The best shape of cluster for the Hubbard model on the two-leg ladder at n = 1

Spin-½ electrons move on an infinite one-dimensional lattice with sites A and B in each cell. Each cell's bonds, with the far end's cell offset in brackets, are of two types:
  α (legs): A–A(1), B–B(1)
  β (rungs): A–B
Each site has three bonds.

  H = −Σ_bonds t T_ij + Σ_sites (U/2) q_i²,

with T_ij = Σ_σ (c†_iσ c_jσ + h.c.) and q_i = n_i − 1. Here t = 1 and U = 10. There is n = 1 electron per site, and e is the ground-state energy per site.

Which of these clusters of four sites gives the highest lower bound on e? Sites are named by position, so B1 is site B of cell 1.
  (a) A0 B0 A1 A2
  (b) A0 A1 B1 A2
  (c) A0 A1 B1 B2
  (d) A0 B0 A1 B1

Bounds are rounded outwards (lower ones down, upper ones up), and a tiny safety margin can shift even round values. Gaps come from the printed numbers.

Averaging a ground state over the lattice's symmetries keeps its energy and gives equivalent terms equal means. All sites are equivalent. So if a cluster operator h has the same total coefficient, for each type of term, as one cell of H, then 2e = ⟨h⟩, which is at least the lowest level λ of h over all sectors of particle number and Sᶻ. Particle–hole symmetry makes a chemical potential unnecessary. A cluster's means refer to the lowest state of h, or to a mixture if there are several. A cell has two α bonds and one β bond, so with the sites numbered as listed, equal weights are:
cluster | bonds | shape | weight of a bond (α, β) | of a site
(a) | α 13 34, β 12 | path | 1, 1 | 1/2
(b) | α 12 24, β 23 | star | 1, 1 | 1/2
(c) | α 12 34, β 23 | path | 1, 1 | 1/2
(d) | α 13 24, β 12 34 | 4-ring | 1, 1/2 | 1/2

Upper bounds come from trial states. Uncorrelated sites, filled at random so as to minimize just the on-site terms, have energy 0. A Hartree–Fock state in a doubled cell (local spins up to 0.47, hardly any net spin) gives e ≤ −0.2904. Matrix-product states of bond dimension 16, 40 and 100 give e ≤ −0.3396, −0.3518 and −0.3524. A gap is the distance from a lower bound to −0.3524, relative to the energy 0.3524 gained over the uncorrelated sites.

N lists the particle numbers in one optimal mixture, with uncertified probabilities.
cluster | equal weights | optimized weights | gap | N | seconds
(a) | −0.8288 | −0.6710 | 90% | 4 (0.99), others (0.01) | <0.1
(b) | −0.6942 | −0.5001 | 42% | 4 | <0.1
(c) | −0.8288 | −0.7897 | 124% | 4 | <0.1
(d) | −0.7308 | −0.7308 | 107% | 4 | <0.1

Cluster (b) is best either way. More bonds do not settle it: (d) has 4, against 3 in (b). Reweighting helps (b) most, by 0.1941.

The weights of (c) round to
  h = −2(T_12 + T_34)/2 − T_23 + 1.06(q_1² + q_4²)/2 + 8.94(q_2² + q_3²)/2.
With 0, 1, 2, … electrons the lowest levels are about 10.00, 4.34, 0.14, −0.77, −1.579, −0.77, 0.14, 4.34, 10.00. The proved minimum gives e ≥ −1.5793/2 ≥ −0.7897.

The weights of (a) round to
  h = −1.49 T_13 − 0.51 T_34 − T_12 + 5.66 q_1² + 0.73 q_2² + 3.76 q_3² − 0.15 q_4².
The levels are about 10.00, 3.38, −0.57, −1.344, −1.342, −1.344, −0.57, 3.38, 10.00. The proved minimum gives e ≥ −1.3437/2 ≥ −0.6719. A separate certificate, not shown, has less rounded coefficients, and its own minimum over all particle numbers gives −0.6710.

For (b), h is the sum over rows of the coefficient times the average of the operators.
operators | equal share | mean at equal shares (uncertified) | optimized coefficient, rounded
q_i², total 10:
  q_1², q_4² | 1/2 | 0.08 | 1
  q_2² | 1/4 | 0.19 | 8.5
  q_3² | 1/4 | 0.08 | 0.5
The terms that leave no choice add −2(T_12 + T_24)/2 − T_23.
The levels are about 10.00, 1.14, −0.22, −0.62, −1.000, −0.62, −0.22, 1.14, 10.00. The proved minimum gives e ≥ −1.0001/2 ≥ −0.5001. Equal weights let ⟨q_2²⟩ exceed ⟨q_3²⟩ by 0.11, and the optimum brings both to about 0.10.

The gap 0.1477 of (b) splits among the terms of H by the difference of their uncertified means:
term | coefficient per site | mean in the bound | in the best trial state | part of the gap
T_ij on α bonds | −1 | 0.66666 | 0.43845 | 0.228
T_ij on β bonds | −0.5 | 0.66667 | 0.44121 | 0.113
q_i² | 5 | 0.10000 | 0.06131 | −0.193

Two shapes can share H, each adding its own λ. Pairing (b) with (a), (c) or (d) gains nothing at this precision.

Result: −0.5001 ≤ e ≤ −0.3524, a gap of 42%. The lower bound comes from cluster (b), as worked above. The best mean-field energy found, −0.2904, is too high by 0.0620 to 0.2097.

With U tripled, the optimized bounds become (a) −0.2264, (b) −0.1504, (c) −0.2844 and (d) −0.2803, so the lead is unchanged.